Power iteration with two-sided bounds for the spin-1 XXZ model on the complete bipartite graph of 2 + 3 sites

The bonds ⟨ij⟩ are 1–3, 1–4, 1–5, 2–3, 2–4, 2–5. H = Σ J [SᵢˣSⱼˣ + SᵢʸSⱼʸ + Δ SᵢᶻSⱼᶻ], in the sector whose total Sᶻ is N below its maximum. Enclose the lowest eigenvalue E₀ for
  (a) N = 3; J = 2; Δ = −1/2
  (b) N = 3; J = 2; Δ = −2
  (c) N = 3; J = 2; Δ = 1/2

Bounds are rounded outwards (lower ones down, upper ones up). Percentages come from the rounded numbers as printed.

(a) Turn sites 1 and 2 by π about z, which reverses the sign of the transverse terms (Marshall). Label each site by its number m of steps down from Sᶻ = 1, and write each coefficient as ψ times the root of the product of the binomial coefficients C(2, m). No off-diagonal element is positive, so by Perron–Frobenius some ground state is nonnegative and has every symmetry. Up to the site permutations (3 4 5), (1 2) and (3 4), the amplitudes (with their weights) are ψ₁ on 21000 (4), ψ₂ on 20100 (12), ψ₃ on 11100 (24), ψ₄ on 10200 (12), ψ₅ on 10110 (48), ψ₆ on 00210 (12), ψ₇ on 00111 (8). The weight w counts the configurations that share an amplitude, times that product. H is symmetric for the squared norm Σ wψ², and ⟨H⟩ = Σ wψ(Hψ)/Σ wψ². On the amplitudes, H acts as
  (Hψ)₁ = 3ψ₁ − 6ψ₂ − 12ψ₃
  (Hψ)₂ = −2ψ₁ − 2ψ₄ − 8ψ₅
  (Hψ)₃ = −2ψ₁ − 2ψ₄ − 8ψ₅
  (Hψ)₄ = −2ψ₂ − 4ψ₃ − ψ₄ − 4ψ₆
  (Hψ)₅ = −2ψ₂ − 4ψ₃ − ψ₅ − 2ψ₆ − 2ψ₇
  (Hψ)₆ = −4ψ₄ − 8ψ₅
  (Hψ)₇ = −12ψ₅

For any positive ψ, E₀ lies between the least and the greatest ratio Hψ/ψ (Collatz–Wielandt), taken entry by entry. A well-chosen constant minus H amplifies the ground state. Apply 4 − H repeatedly, removing common factors. Each row gives valid bounds, rounded outwards, with the first entry that sets each, and the best are kept:
ψ | Hψ | least ratio | greatest ratio
(1, 1, 1, 1, 1, 1, 1) | (−15, −12, −12, −11, −11, −12, −12) | −15.0000 (ψ₁) | −11.0000 (ψ₄)
(19, 16, 16, 15, 15, 16, 16) | (−231, −188, −188, −175, −175, −180, −180) | −12.1579 (ψ₁) | −11.2500 (ψ₆)
(307, 252, 252, 235, 235, 244, 244) | (−3615, −2964, −2964, −2723, −2723, −2820, −2820) | −11.7753 (ψ₁) | −11.5573 (ψ₆)
The last ψ has ⟨H⟩ = −83484528/7167360 ≤ −11.6478.

Hence −11.7753 ≤ E₀ ≤ −11.6478, a gap of 1.2% of the trial energy's depth below the best unsymmetrized configuration (at −1). Numerically (uncertified) E₀ ≈ −11.6487, so the lower bound has over 99% of the slack.

(b) Now
  (Hψ)₁ = 12ψ₁ − 6ψ₂ − 12ψ₃
  (Hψ)₂ = −2ψ₁ − 2ψ₄ − 8ψ₅
  (Hψ)₃ = −2ψ₁ − 2ψ₄ − 8ψ₅
  (Hψ)₄ = −2ψ₂ − 4ψ₃ − 4ψ₄ − 4ψ₆
  (Hψ)₅ = −2ψ₂ − 4ψ₃ − 4ψ₅ − 2ψ₆ − 2ψ₇
  (Hψ)₆ = −4ψ₄ − 8ψ₅
  (Hψ)₇ = −12ψ₅

Apply 8 − H repeatedly:
ψ | Hψ | least ratio | greatest ratio
(1, 1, 1, 1, 1, 1, 1) | (−6, −12, −12, −14, −14, −12, −12) | −14.0000 (ψ₄) | −6.0000 (ψ₁)
(7, 10, 10, 11, 11, 10, 10) | (−96, −124, −124, −144, −144, −132, −132) | −13.7143 (ψ₁) | −12.4000 (ψ₂)
(38, 51, 51, 58, 58, 53, 53) | (−462, −656, −656, −750, −750, −696, −696) | −13.1321 (ψ₆) | −12.1578 (ψ₁)
(383, 532, 532, 607, 607, 560, 560) | (−4980, −6836, −6836, −7860, −7860, −7284, −7284) | −13.0072 (ψ₆) | −12.8496 (ψ₂)
The last ψ has ⟨H⟩ = −506394432/39154560 ≤ −12.9332.

Hence −13.0072 ≤ E₀ ≤ −12.9332, a gap of 0.83% of the trial energy's depth below the best unsymmetrized configuration (at −4). Numerically E₀ ≈ −12.9334, so the lower bound has over 99% of the slack.

(c) Now
  (Hψ)₁ = −3ψ₁ − 6ψ₂ − 12ψ₃
  (Hψ)₂ = −2ψ₁ − 2ψ₄ − 8ψ₅
  (Hψ)₃ = −2ψ₁ − 2ψ₄ − 8ψ₅
  (Hψ)₄ = −2ψ₂ − 4ψ₃ + ψ₄ − 4ψ₆
  (Hψ)₅ = −2ψ₂ − 4ψ₃ + ψ₅ − 2ψ₆ − 2ψ₇
  (Hψ)₆ = −4ψ₄ − 8ψ₅
  (Hψ)₇ = −12ψ₅

Apply 2 − H repeatedly:
ψ | Hψ | least ratio | greatest ratio
(1, 1, 1, 1, 1, 1, 1) | (−21, −12, −12, −9, −9, −12, −12) | −21.0000 (ψ₁) | −9.0000 (ψ₄)
(23, 14, 14, 11, 11, 14, 14) | (−321, −156, −156, −129, −129, −132, −132) | −13.9566 (ψ₁) | −9.4285 (ψ₆)
(367, 184, 184, 151, 151, 160, 160) | (−4413, −2244, −2244, −1593, −1593, −1812, −1812) | −12.1957 (ψ₂) | −10.5496 (ψ₄)
The last ψ has ⟨H⟩ = −41573520/3637632 ≤ −11.4287.

Hence −12.1957 ≤ E₀ ≤ −11.4287, a gap of 9.1% of the trial energy's depth below the best unsymmetrized configuration (at −3). Numerically E₀ ≈ −11.4782, so the lower bound has 94% of the slack.